Three-index conditions on a few orbitals: SiCSi⁻ with Si1–C at 2.1 Å, (9e, 9o)

The model geometry is linear, with these bond lengths in Å: each Si–C 1.72. From there Si1–C is set to 2.1 Å, the pieces moving rigidly. H is the Coulomb Hamiltonian of 9 electrons in the 9 natural orbitals of a ²B₁ CASSCF/cc-pVDZ solution, with 13 inner orbitals (9 a₁, 2 b₁, 2 b₂) kept full. This finite model is defined by its integrals in double precision, and its lower bounds say nothing about the continuum.

Orbitals (C2v labels; main atomic weights):
1 (a₁): Si1 3sσ
2 (a₁): σ(Si1–C); Si1 3p 43%, C 2p 34%
3 (b₁): π(Si–C); C 2p 49%, Si2 3p 38%
4 (b₂): π(Si–C); C 2p 51%, Si2 3p 29%
5 (b₁): π on Si1; Si1 3p 80%, Si2 3p 18%
6 (b₁): π*(Si2–C); C 2p 50%, Si2 3p 42%
7 (b₂): mixed π; Si1 3p 78%, Si2 3p 13%
8 (b₂): π*(Si2–C); Si2 3p 54%, C 2p 42%
9 (a₁): σ*(Si1–C); Si1 3p 53%, C 2p 22%

The determinant Φ with occupations |222210000⟩ and unpaired spins up lies at −615.5713 hartree. E is H's lowest doublet eigenvalue, in millihartree (mEh) from there, and −E will be called the correlation energy. On which orbitals must T1 and T2′ be imposed to mend the DQG lower bound?

Energy bounds are rounded outwards (lower ones down, upper ones up). The gaps and percentages that follow come from the printed numbers.

⟨H⟩ is linear in the one- and two-electron density matrices (the moments), so its minimum under conditions that every state obeys is a lower bound, here certified in interval arithmetic. The minimizing moments are called the optimum. With annihilators a, occupations n = a†a and their total N, ⟨B†B⟩ ≥ 0 for any linear combination B of monomials aa (D), a†a† (Q) or a†a (G). For aaa (T1) or a†aa (T2), the three-electron terms cancel in ⟨B†B + BB†⟩ ≥ 0. T2′ is ⟨B†B + CC†⟩ ≥ 0, where C is of type a†aa and B adds single annihilators to it. With S_z = S = 1/2, the sum rules are ⟨X(N↑ − 5)⟩ = ⟨X(N↓ − 4)⟩ = ⟨XS₊⟩ = 0 for X = 1 or a†a.

Full CI (2,212 ²B₁ functions) gives a state Ψ with the leading weights |222210000⟩ 0.845, |220212000⟩ 0.019, |221111010⟩ 0.017, |222010200⟩ 0.015, |221211000⟩ 0.013, |222010020⟩ 0.011 and occupations 1.980, 1.947, 1.896, 1.875, 1.006, 0.100, 0.083, 0.061, 0.052. Another doublet lies only about 18 mEh higher, so an optimum may resemble a mixture of states more than Ψ. Ψ proves E ≤ −121.71 and is numerically exact, so a lower bound's gap to that is its own slack. DQG gives E ≥ −156.6 in 1.6 s, a gap of 34.89 mEh, or 29% of the correlation energy.

Restricted to k orbitals, T1 and T2′ are matrices with one row for each operator, or C(2k,3) + 2k C(2k,2) + 2k rows. The DQG optimum, with (uncertified) occupations 1.951, 1.921, 1.824, 1.836, 0.882, 0.117, 0.304, 0.102, 0.064, violates them by over 10⁻⁵ on 13 of the 36 pairs, 70 of the 84 triples and 124 of the 126 quadruples of orbitals. An eigenvalue is the least value of a condition's mean square over B with coefficients of norm 1. Each line below adds the conditions on one of the most violated sets to DQG, or on all sets of a size at once, as separate matrices.
orbitals | rows | lowest eigenvalue | E ≥ | DQG gap closed
{3,8} | 32 | −0.015 | −156.5 | 0.3%
{4,6} | 32 | −0.012 | −156.5 | 0.3%
{4,7,8} | 116 | −0.026 | −155.1 | 4.3%
{3,5,6} | 116 | −0.025 | −155.5 | 3.2%
{3,5,8} | 116 | −0.020 | −156.4 | 0.6%
{2,4,7,8} | 288 | −0.028 | −154.9 | 4.9%
{4,5,7,8} | 288 | −0.026 | −155.0 | 4.6%
{3,4,5,6} | 288 | −0.026 | −155.3 | 3.7%
{1,4,7,8} | 288 | −0.026 | −154.8 | 5.2%
all pairs | 1152 | – | −156.3 | 0.9%

Now grow the best of those quadruples, 1 [Si1 3sσ], 4 [π(Si–C)], 7 [mixed π] and 8 [π*(Si2–C)], by adding each time the orbital that exposes the lowest eigenvalue. The DQG optimum violates T1 on the set. For B = a₈↑a₇↑a₄↑ (braces are anticommutators), {B†, B} = n₄↑n₇↑n₈↑ + (1−n₄↑)(1−n₇↑)(1−n₈↑) = 1 − n₄↑ − n₇↑ − n₈↑ + n₄↑n₇↑ + n₄↑n₈↑ + n₇↑n₈↑ has the mean 0.002 in Ψ, but −0.021 in that optimum.
The DQG optimum violates T2′ on the set. Take B₁ = a†₄↓a₈↑a₇↑ and B₂ = a†₇↓a₈↑a₄↑.
rounded mean of | Ψ | DQG
{B₁†, B₁} = (1−n₄↓)n₇↑n₈↑ + n₄↓(1−n₇↑)(1−n₈↑) = n₄↓ − n₄↓n₇↑ − n₄↓n₈↑ + n₇↑n₈↑ | 0.903 | 0.753
{B₂†, B₂} = n₄↑(1−n₇↓)n₈↑ + (1−n₄↑)n₇↓(1−n₈↑) | 0.022 | 0.019
{B₁†, B₂} = −[n₈↑ + (1−n₈↑)]a†₇↑a†₇↓a₄↓a₄↑ = −a†₇↑a†₇↓a₄↓a₄↑ | 0.120 | 0.137
In the last column the cross term's size exceeds the Cauchy–Schwarz limit √(0.753×0.019) = 0.120. For B = B₁ − 5B₂, ⟨B†B + BB†⟩ = 0.753 + 25×0.019 − 10×0.137 = −0.142, against 0.253 in Ψ. With 288 rows on {1,4,7,8} (1.4 s), E ≥ −154.8: 5.2% of the DQG gap is closed.

Adding orbital 2, 3, 5, 6 or 9 would expose an eigenvalue of −0.017, −0.017, −0.015, −0.016 or −0.014, so 2 [σ(Si1–C)] is next. The previous optimum violates T1 on the enlarged set. For B = a₈↑a₄↑a₂↑, {B†, B} = n₂↑n₄↑n₈↑ + (1−n₂↑)(1−n₄↑)(1−n₈↑) = 1 − n₂↑ − n₄↑ − n₈↑ + n₂↑n₄↑ + n₂↑n₈↑ + n₄↑n₈↑ has the mean 0.004 in Ψ, but −0.003 in that optimum.
The previous optimum violates T2′ on the enlarged set. For B = a†₂↓a₇↓a₁↓, {B†, B} = n₁↓(1−n₂↓)n₇↓ + (1−n₁↓)n₂↓(1−n₇↓) = n₂↓ − n₁↓n₂↓ + n₁↓n₇↓ − n₂↓n₇↓ has the mean 0.006 in Ψ, but −0.002 in that optimum. With 580 rows on {1,2,4,7,8} (1.5 s), E ≥ −153.1: 10% of the DQG gap is closed.

Adding orbital 3, 5, 6 or 9 would expose an eigenvalue of −0.018, −0.016, −0.020 or −0.021, so 9 [σ*(Si1–C)] is next. The previous optimum violates T1 on the enlarged set. For B = a₉↑a₇↑a₂↑, {B†, B} = n₂↑n₇↑n₉↑ + (1−n₂↑)(1−n₇↑)(1−n₉↑) = 1 − n₂↑ − n₇↑ − n₉↑ + n₂↑n₇↑ + n₂↑n₉↑ + n₇↑n₉↑ has the mean 0.004 in Ψ, but −0.008 in that optimum.
The previous optimum violates T2′ on the enlarged set. Take B₁ = a†₂↓a₇↑a₂↑ and B₂ = a†₉↓a₉↑a₇↑.
rounded mean of | Ψ | optimum
{B₁†, B₁} = n₂↑(1−n₂↓)n₇↑ + (1−n₂↑)n₂↓(1−n₇↑) = n₂↓ − n₂↑n₂↓ + n₂↑n₇↑ − n₂↓n₇↑ | 0.0156 | 0.0093
{B₂†, B₂} = n₇↑n₉↑(1−n₉↓) + (1−n₇↑)(1−n₉↑)n₉↓ | 0.0116 | 0.0010
{B₁†, B₂} = −[n₇↑ + (1−n₇↑)]a†₂↑a†₉↓a₉↑a₂↓ = −a†₂↑a†₉↓a₉↑a₂↓ | 0.0097 | 0.0075
In the last column the cross term's size exceeds the Cauchy–Schwarz limit √(0.0093×0.0010) = 0.0030. For B = B₁ − B₂, ⟨B†B + BB†⟩ = 0.0093 + 0.0010 − 2×0.0075 = −0.0047, against 0.0078 in Ψ. With 1,024 rows on {1,2,4,7,8,9} (2.7 s), E ≥ −146.9: 28% of the DQG gap is closed.

Adding orbital 3, 5 or 6 would expose an eigenvalue of −0.016, −0.015 or −0.020, so 6 [π*(Si2–C)] is next. With 1,652 rows on {1,2,4,6,7,8,9} (3.6 s), E ≥ −145.0: 33% of the DQG gap is closed.

Adding orbital 3 or 5 would expose an eigenvalue of −0.021 or −0.022, so 5 [π on Si1] is next. With 2,496 rows on {1,2,4,5,6,7,8,9} (7.1 s), E ≥ −140.40: 46% of the DQG gap is closed.

Orbital 3 [π(Si–C)] comes last. With 3,588 rows on {1,2,3,4,5,6,7,8,9} (20 s), E ≥ −124.82: 91% of the DQG gap is closed, and 3.11 mEh (2.6% of the correlation energy) is left.

So 8 of the 9 orbitals, with 70% of the rows, bring 51% of what all 9 gain.